A sum of squares for the XYZ model on an open chain of five sites

Each site has a spin ½ with Pauli matrices X, Y, Z, and a string is a product of these. Enclose the lowest eigenvalue E₀ of
  (a) H = −X₁X₂ − X₂X₃ − X₃X₄ − X₄X₅ − Y₁Y₂ − Y₂Y₃ − Y₃Y₄ − Y₄Y₅ + 3Z₁Z₂ + 3Z₂Z₃ + 3Z₃Z₄ + 3Z₄Z₅
  (b) H = −2X₁X₂ − X₂X₃ − X₃X₄ − 2X₄X₅ − 3Y₁Y₂ − 3Y₂Y₃ − 3Y₃Y₄ − 3Y₄Y₅ + 4Z₁Z₂ + 2Z₂Z₃ + 2Z₃Z₄ + 4Z₄Z₅

Bounds are rounded outwards (lower ones down, upper ones up). Unless stated otherwise, percentages come from the rounded numbers as printed.

(a) Giving each term its own lowest eigenvalue, E₀ ≥ −20. The aim is to write the energy as a constant plus squares A†A, whose means cannot be negative. H is unchanged by the site permutation (1 5)(2 4). Average the ground state over the group that this generates, and write ≃ between operators that then have equal means. Then H ≃ −2X₁X₂ − 2X₂X₃ − 2Y₁Y₂ − 2Y₂Y₃ + 6Z₁Z₂ + 6Z₂Z₃. In A†A, two strings with real coefficients leave a cross term only if they commute, and a relative factor i reverses that. Take
  A₁ = 8 + 10Z₂Z₃ + Z₃Z₄ + 3iY₁X₂Z₃ − 3iX₁Y₂Z₃ + 3iY₃X₄Z₅
    A₁†A₁ = 192 + 160Z₂Z₃ + 16Z₃Z₄ + 20Z₂Z₄ − 60Y₁Y₂ − 60X₁X₂ + 60Z₂X₃X₄Z₅ − 18Z₁Z₂ ≃ 192 + 176Z₂Z₃ + 20Z₂Z₄ − 60Y₁Y₂ − 60X₁X₂ + 60Z₁X₂X₃Z₄ − 18Z₁Z₂
  A₂ = X₂X₃ + Y₂Y₃ + 3Z₂Z₃ − iX₂Y₃Z₄ + 3Z₁Z₃
    A₂†A₂ = 21 − 2Z₂Z₃ − 6Y₂Y₃ + 2Z₃Z₄ − 6X₂X₃ − 2Z₂Z₄ + 18Z₁Z₂ − 6Z₁X₂X₃Z₄ ≃ 21 − 6Y₂Y₃ − 6X₂X₃ − 2Z₂Z₄ + 18Z₁Z₂ − 6Z₁X₂X₃Z₄
Let W = A₁†A₁ + 10A₂†A₂, and compare it with the energy term by term:
operator | coefficient in W | in 30H
X₁X₂ | −60 | −60
X₂X₃ | 10·(−6) = −60 | −60
Y₁Y₂ | −60 | −60
Y₂Y₃ | 10·(−6) = −60 | −60
Z₁Z₂ | −18 + 10·18 = 162 | 180
Z₂Z₃ | 176 | 180
Z₂Z₄ | 20 + 10·(−2) = 0 | 0
Z₁X₂X₃Z₄ | 60 + 10·(−6) = 0 | 0
1 | 192 + 10·21 = 402 | 0
So 30H ≃ W − 402 + 18Z₁Z₂ + 4Z₂Z₃. As ⟨W⟩ ≥ 0 and no string's mean exceeds 1 in size, E₀ ≥ (−402 − 18 − 4)/30 = −212/15 ≥ −14.1334.

For an upper bound, start from the uniform mixture with Z₁Z₂ = Z₂Z₃ = Z₃Z₄ = Z₄Z₅ = −1. With c = cos θ and s = sin θ, U = exp(iθG/2) has U†PU = cP + i·sPG if P anticommutes with G. Apply U in turn for
  G = Z₃X₄Y₅, c₁ = 4/5, s₁ = −3/5
  G = X₁Y₂Z₃, c₂ = 4/5, s₂ = 3/5
  G = Y₃X₄Z₅, c₃ = 24/25, s₃ = −7/25
  G = Z₁X₂Y₃, c₄ = 24/25, s₄ = −7/25
Only products of the fixed strings have nonzero means in the starting state, so ⟨X₁X₂⟩ = s₂c₄ = 72/125, ⟨X₂X₃⟩ = −c₂c₃s₄ = 672/3125, ⟨X₃X₄⟩ = −c₁s₃c₄ = 672/3125, ⟨X₄X₅⟩ = −s₁c₃ = 72/125, ⟨Y₁Y₂⟩ = s₂ = 3/5, ⟨Y₂Y₃⟩ = −s₄ = 7/25, ⟨Y₃Y₄⟩ = −s₃ = 7/25, ⟨Y₄Y₅⟩ = −s₁ = 3/5, ⟨Z₁Z₂⟩ = −c₄ = −24/25, ⟨Z₂Z₃⟩ = −c₂c₃ = −96/125, ⟨Z₃Z₄⟩ = −c₁c₄ = −96/125, ⟨Z₄Z₅⟩ = −c₃ = −24/25. This gives ⟨H⟩ = −72/125 − 672/3125 − 672/3125 − 72/125 − 3/5 − 7/25 − 7/25 − 3/5 + 3·(−24/25) + 3·(−96/125) + 3·(−96/125) + 3·(−24/25) ≤ −13.7100.

Hence −14.1334 ≤ E₀ ≤ −13.7100, a gap of 3.1% of the trial energy's depth below the spectrum's mean (at 0). Numerically (uncertified) E₀ ≈ −13.8768, so the lower bound has 61% of the slack. Of the unrounded lower bound's slack in the ground state, in shares rounded to add up, the squares in turn hold 31%, 43%, and the leftover terms 26%.

(b) Term by term, E₀ ≥ −30. Average as before. Then H ≃ −4X₁X₂ − 2X₂X₃ − 6Y₁Y₂ − 6Y₂Y₃ + 8Z₁Z₂ + 4Z₂Z₃. Take
  A₁ = 4Y₁Y₂ + 2Y₂Y₃ + 9Z₂Z₃ + 10iY₁X₂Z₃
    A₁†A₁ = 201 + 16Y₁Y₃ + 80Z₂Z₃ − 36X₂X₃ − 180Y₁Y₂
  A₂ = 5Y₃ − 8Y₄ − Y₅ − 2iZ₄X₅ − 6iX₄Z₅
    A₂†A₂ = 130 − 80Y₃Y₄ − 10Y₃Y₅ + 40Y₄Y₅ − 44X₄X₅ + 100Z₄Z₅ ≃ 130 − 80Y₂Y₃ − 10Y₁Y₃ + 40Y₁Y₂ − 44X₁X₂ + 100Z₁Z₂
Let W = 2A₁†A₁ + 3A₂†A₂:
operator | in W | in 40H
X₁X₂ | 3·(−44) = −132 | −160
X₂X₃ | 2·(−36) = −72 | −80
Y₁Y₂ | 2·(−180) + 3·40 = −240 | −240
Y₂Y₃ | 3·(−80) = −240 | −240
Z₁Z₂ | 3·100 = 300 | 320
Z₂Z₃ | 2·80 = 160 | 160
Y₁Y₃ | 2·16 + 3·(−10) = 2 | 0
1 | 2·201 + 3·130 = 792 | 0
So 40H ≃ W − 792 − 28X₁X₂ − 8X₂X₃ + 20Z₁Z₂ − 2Y₁Y₃. Thus E₀ ≥ (−792 − 28 − 8 − 20 − 2)/40 = −85/4 = −21.25.

For an upper bound, start from the uniform mixture with Z₁Z₂ = Z₄Z₅ = −1, Y₁Y₂ = Y₄Y₅ = 1. Apply U in turn for
  G = Z₁X₂Y₃, c₁ = 15/17, s₁ = −8/17
  G = Y₃X₄Z₅, c₂ = 15/17, s₂ = −8/17
  G = Y₁X₂Z₃, c₃ = 12/13, s₃ = 5/13
  G = Z₃X₄Y₅, c₄ = 12/13, s₄ = 5/13
Then ⟨X₁X₂⟩ = c₁c₃ = 180/221, ⟨X₂X₃⟩ = −s₁s₃c₄ = 480/2873, ⟨X₃X₄⟩ = −s₂c₃s₄ = 480/2873, ⟨X₄X₅⟩ = c₂c₄ = 180/221, ⟨Y₁Y₂⟩ = c₃ = 12/13, ⟨Y₂Y₃⟩ = −s₁c₄ = 96/221, ⟨Y₃Y₄⟩ = −s₂c₃ = 96/221, ⟨Y₄Y₅⟩ = c₄ = 12/13, ⟨Z₁Z₂⟩ = −c₁ = −15/17, ⟨Z₂Z₃⟩ = −s₃ = −5/13, ⟨Z₃Z₄⟩ = −s₄ = −5/13, ⟨Z₄Z₅⟩ = −c₂ = −15/17. This gives ⟨H⟩ = −2·(180/221) − 480/2873 − 480/2873 − 2·(180/221) − 3·(12/13) − 3·(96/221) − 3·(96/221) − 3·(12/13) + 4·(−15/17) + 2·(−5/13) + 2·(−5/13) + 4·(−15/17) ≤ −20.3341.

Hence −21.25 ≤ E₀ ≤ −20.3341, a gap of 4.5% of the trial energy's depth below the spectrum's mean (at 0). Numerically E₀ ≈ −20.6167, so the lower bound has 69% of the slack. The squares hold 21%, 22%, and the leftover terms 57%.